Proving Temple's hypothesis for ¹Σ⁺, ³Σ⁺ and ³Π in LiHeH⁴⁺ (line, R = 1.25 bohr)

Two electrons move in the continuum around fixed nuclei: Li, He and H lie on a line in that order, with spacing R, where R = 1.25. In atomic units Ĥ = h₁ + h₂ + 1/r₁₂, with h = −∇²/2 − 3/r_Li − 2/r_He − 1/r_H. Energies omit the nuclear repulsion, 2/1.25 + 6/1.25 + 3/2.5 = 7.6. The point group is C∞v, of whose rotations about the z axis only multiples of 45° are used to sort the states. In each of the sectors ¹Σ⁺ (totally symmetric), ³Σ⁺ and ³Π (transforming like x), the levels are E₀ ≤ E₁ ≤ …, with each multiplet counted once. How much repulsion must a bound on E₁ keep for Temple's inequality to bound E₀?

Bounds are rounded outwards (lower ones and ρ down, upper ones up). Gaps and widths come from the printed numbers, and the gaps are rounded up.

For a normalized ψ of K symmetrized correlated Gaussians, λ = ⟨Ĥ⟩ is an upper bound and r = (Ĥ − λ)ψ is the residual. If λ < ρ ≤ E₁, then (Ĥ − E₀)(Ĥ − ρ) ≥ 0, which gives Temple's E₀ ≥ λ − ‖r‖²/(ρ − λ). Even with half its kinetic energy, h is certified to stay above −12.1. So with T the electrons' kinetic energy and any s > 0, Ĥ + c ≥ (T + s)/2 for c = 24.2 + s/2. Dividing the product by Ĥ + c discounts the residual's short wavelengths, and gives the weighted bound E₀ ≥ λ − μ(ρ + c)/(ρ − λ) for a certified μ ≥ 2⟨r|(T + s)⁻¹|r⟩. Both norms are rounded up far enough to cover the rounding of λ.

The states of h below −0.88 are counted by the eigenvalues above 1 of its Birman–Schwinger kernel. Expanding that in 1950 Sturmians, with a bound on the rest, shows that eigenvalue number 30 is at most 0.983, so there are only 29: 9×σ + 6×π + 3×δ + φ. Gaussian orbitals |i⟩ approximate those, and 3×σ + 2×π more, marked °, allow for correlation. Bounds on their residuals prove h ≥ Σ eᵢ|i⟩⟨i| − 0.88(1 − P), where P projects on all 36. These are the main ones used below, with their radius about the centre of charge, their mean inverse distance from each kind of centre (which shows where they sit) and their e:

orbital | √⟨r²⟩ | ⟨1/r_Li⟩ | ⟨1/r_He⟩ | ⟨1/r_H⟩ | e
1σ | 0.930 | 2.82 | 0.96 | 0.43 | −6.610
2σ | 0.922 | 1.08 | 2.08 | 0.79 | −4.783
1π | 1.43 | 0.85 | 0.80 | 0.48 | −2.878
3σ | 1.79 | 0.60 | 0.87 | 1.26 | −2.713
4σ | 2.0 | 0.84 | 0.56 | 0.43 | −2.351
5σ | 2.2 | 0.67 | 0.74 | 0.44 | −1.987
2π | 2.0 | 0.61 | 0.63 | 0.56 | −1.952
3π | 3.0 | 0.45 | 0.45 | 0.34 | −1.490
6σ | 3.1 | 0.45 | 0.50 | 0.55 | −1.368
4π | 3.0 | 0.41 | 0.40 | 0.43 | −1.192
5π | 3.9 | 0.35 | 0.35 | 0.32 | −1.092
10σ° | 2.4 | 1.03 | 0.90 | 0.70 | −0.715
7π° | 2.2 | 1.16 | 0.88 | 0.47 | −0.352

Without repulsion a configuration has its bare energy, the sum of its e. A state with an electron outside P is only known to lie above −6.610 − 0.88 = −7.490, a ceiling on every bound from these orbitals. Bazley's projection restores part of the repulsion: by Cauchy–Schwarz, 1/r₁₂ is at least the operator that is (Q r₁₂ Q)⁻¹ on a set Q of configurations and 0 elsewhere, so that replacement lowers every level. A bound is set either by an eigenvalue of the matrix inside Q or by something left outside. Q starts from the lowest two configurations. Each later step adds the lowest one outside if that holds the bound down, and otherwise the one that gains most at that step. The first few give a certificate: with their bare energies D on a diagonal and a rounded matrix M ≥ Q r₁₂ Q, completing squares in D + M⁻¹ − x leaves as many negative ones as there are eigenvalues below x. That is done with the exact M⁻¹ and shown rounded, without terms under 0.0005, and rounding M and x can leave it a little below the table's row for the same configurations. The conclusions use each table's last row, and not these short certificates. Each table also shows how far below λ the two bounds on E₀ fall with that ρ, rounded up.

¹Σ⁺ has 12·13/2 (σ⊗σ) + 8·9/2 (π⊗π) + 3·4/2 (δ⊗δ) + 1·2/2 (φ⊗φ) = 121 configurations. With K = 256 (51 s), λ = −11.6717365, ‖r‖² = 0.341, s = 5, c = 26.7 and μ = 3.17×10⁻⁶.

added to Q | its bare energy | ρ set by | ρ | ρ − λ | Temple gap | weighted gap
nothing |  | 1σ 2σ | −11.393 | 0.2787365 | 1.23 | 0.0001741
(1σ)² | −6.610 − 6.610 = −13.220 | 1σ 2σ | −11.393 | 0.2787365 | 1.23 | 0.0001741
1σ 2σ | −6.610 − 4.783 = −11.393 | Q's matrix | −10.497 | 1.1747365 | 0.291 | 0.0000438
1σ 3σ | −6.610 − 2.713 = −9.323 | Q's matrix | −10.465 | 1.2067365 | 0.283 | 0.0000427
1σ 10σ° | −6.610 − 0.715 = −7.325 | Q's matrix | −10.456 | 1.2157365 | 0.281 | 0.0000424
1σ 6σ | −6.610 − 1.368 = −7.978 | Q's matrix | −10.441 | 1.2307365 | 0.278 | 0.0000419
(2σ)² | −4.783 − 4.783 = −9.566 | Q's matrix | −10.434 | 1.2377365 | 0.276 | 0.0000417
all 121 |  | Q's matrix | −10.362 | 1.3097365 | 0.261 | 0.0000396

Dropping the repulsion already gives ρ > λ. For the first three, with x = −10.467:

rows of M | rows of M⁻¹, to four decimals | diagonal of D + M⁻¹ − x
0.794  −0.216  0.052 | 1.3230  0.2357  0.0087 | −1.4300
−0.216  1.226  −0.372 | 0.2357  0.9024  0.1491 | −0.0236
0.052  −0.372  2.170 | 0.0087  0.1491  0.4862 | 1.6302

The quadratic form is about 1.630(v₃ + 0.005v₁ + 0.091v₂)² − 1.430(v₁ − 0.164v₂)² + 0.0014v₂². Outside Q nothing is below (2σ)² at −9.566, so E₁ ≥ −10.467, against the table's −10.465.

³Σ⁺ has 12·11/2 (σ⊗σ) + 8·7/2 (π⊗π) + 3·2/2 (δ⊗δ) = 97 configurations. With K = 256 (49 s), λ = −10.6376550, ‖r‖² = 0.282, s = 5, c = 26.7 and μ = 4.14×10⁻⁶.

added to Q | its bare energy | ρ set by | ρ | ρ − λ | Temple gap | weighted gap
nothing |  | 1σ 3σ | −9.323 | 1.3146550 | 0.215 | 0.0000548
1σ 2σ | −6.610 − 4.783 = −11.393 | 1σ 3σ | −9.323 | 1.3146550 | 0.215 | 0.0000548
1σ 3σ | −6.610 − 2.713 = −9.323 | 1σ 4σ | −8.961 | 1.6766550 | 0.169 | 0.0000439
1σ 4σ | −6.610 − 2.351 = −8.961 | Q's matrix | −8.854 | 1.7836550 | 0.159 | 0.0000415
1σ 6σ | −6.610 − 1.368 = −7.978 | Q's matrix | −8.841 | 1.7966550 | 0.157 | 0.0000412
1σ 10σ° | −6.610 − 0.715 = −7.325 | Q's matrix | −8.829 | 1.8086550 | 0.156 | 0.0000410
1σ 5σ | −6.610 − 1.987 = −8.597 | Q's matrix | −8.826 | 1.8116550 | 0.156 | 0.0000409
all 97 |  | Q's matrix | −8.809 | 1.8286550 | 0.155 | 0.0000406

Dropping the repulsion already gives ρ > λ. For the first three, with x = −8.855:

rows of M | rows of M⁻¹, to four decimals | diagonal of D + M⁻¹ − x
1.471  −0.293  0.050 | 0.6986  0.0920  −0.0147 | −1.8394
−0.293  2.211  −0.086 | 0.0920  0.4652  0.0192 | −0.0028
0.050  −0.086  1.841 | −0.0147  0.0192  0.5445 | 0.4385

The quadratic form is about −1.839(v₁ − 0.050v₂ + 0.008v₃)² + 0.439(v₃ + 0.042v₂)² + 0.0010v₂². Outside Q nothing is below 1σ 5σ at −8.597, so E₁ ≥ −8.855, against the table's −8.854.

³Π has 12·8 (σ⊗π) + 8·3 (π⊗δ) + 3·1 (δ⊗φ) = 123 configurations. With K = 256 (76 s), λ = −8.768265, ‖r‖² = 0.307, s = 5, c = 26.7 and μ = 2.21×10⁻⁵. This ψ also reaches ³Φ, which Bazley's bound puts above −7.490.

added to Q | its bare energy | ρ set by | ρ | ρ − λ | Temple gap | weighted gap
nothing |  | 1σ 2π | −8.562 | 0.206265 | 1.49 | 0.001944
1σ 1π | −6.610 − 2.878 = −9.488 | 1σ 2π | −8.562 | 0.206265 | 1.49 | 0.001944
1σ 2π | −6.610 − 1.952 = −8.562 | 1σ 3π | −8.100 | 0.668265 | 0.460 | 0.000616
1σ 3π | −6.610 − 1.490 = −8.100 | Q's matrix | −8.072 | 0.696265 | 0.441 | 0.000592
1σ 5π | −6.610 − 1.092 = −7.702 | Q's matrix | −8.064 | 0.704265 | 0.436 | 0.000585
1σ 7π° | −6.610 − 0.352 = −6.962 | Q's matrix | −8.053 | 0.715265 | 0.430 | 0.000577
1σ 4π | −6.610 − 1.192 = −7.802 | Q's matrix | −8.046 | 0.722265 | 0.426 | 0.000571
all 123 |  | Q's matrix | −8.034 | 0.734265 | 0.419 | 0.000562

Dropping the repulsion already gives ρ > λ. For the first three, with x = −8.073:

rows of M | rows of M⁻¹, to four decimals | diagonal of D + M⁻¹ − x
1.549  −0.249  −0.342 | 0.6738  0.0721  0.0754 | −0.7412
−0.249  2.115  0.203 | 0.0721  0.4838  −0.0257 | −0.0052
−0.342  0.203  2.862 | 0.0754  −0.0257  0.3602 | 0.3332

The quadratic form is about −0.741(v₁ − 0.097v₂ − 0.102v₃)² + 0.341(v₃ − 0.054v₂)² + 0.0008v₂². Outside Q nothing is below 1σ 4π at −7.802, so E₁ ≥ −8.073, against the table's −8.072.

Below, E₀ is enclosed by λ and the smallest gap. Separate Ritz calculations bound E₁ from above. The width of E₀'s enclosure is given relative to the ionization energy (the ion's ground energy, from a separate trial function, less this level's upper bound: −6.606 + 11.671 = 5.065 for ¹Σ⁺, −6.606 + 10.637 = 4.031 for ³Σ⁺, −6.606 + 8.768 = 2.162 for ³Π).

sector | leading configurations of E₀ → E₁ (uncertified) | E₀ | width | E₁ | E₁ − E₀
¹Σ⁺ | (1σ)² (91%) → 1σ 2σ (89%) | [−11.6717761, −11.6717365] | 0.00078% | [−10.362, −10.261] | [1.309, 1.411]
³Σ⁺ | 1σ 2σ (99%) → 1σ 3σ (96%) | [−10.6376956, −10.6376550] | 0.0010% | [−8.809, −8.789] | [1.828, 1.849]
³Π | 1σ 1π (96%) → 1σ 2π (93%) | [−8.768827, −8.768265] | 0.026% | [−8.034, −8.012] | [0.734, 0.757]

The second Ritz value of ψ's Gaussians, −8.783 in ³Σ⁺, is above E₁ and would be a false ρ. The lowest triplet is ³Σ⁺, as the same methods give ³Π ≥ −8.768827, ³Δ ≥ −7.810 and at least −7.490 in every other sector.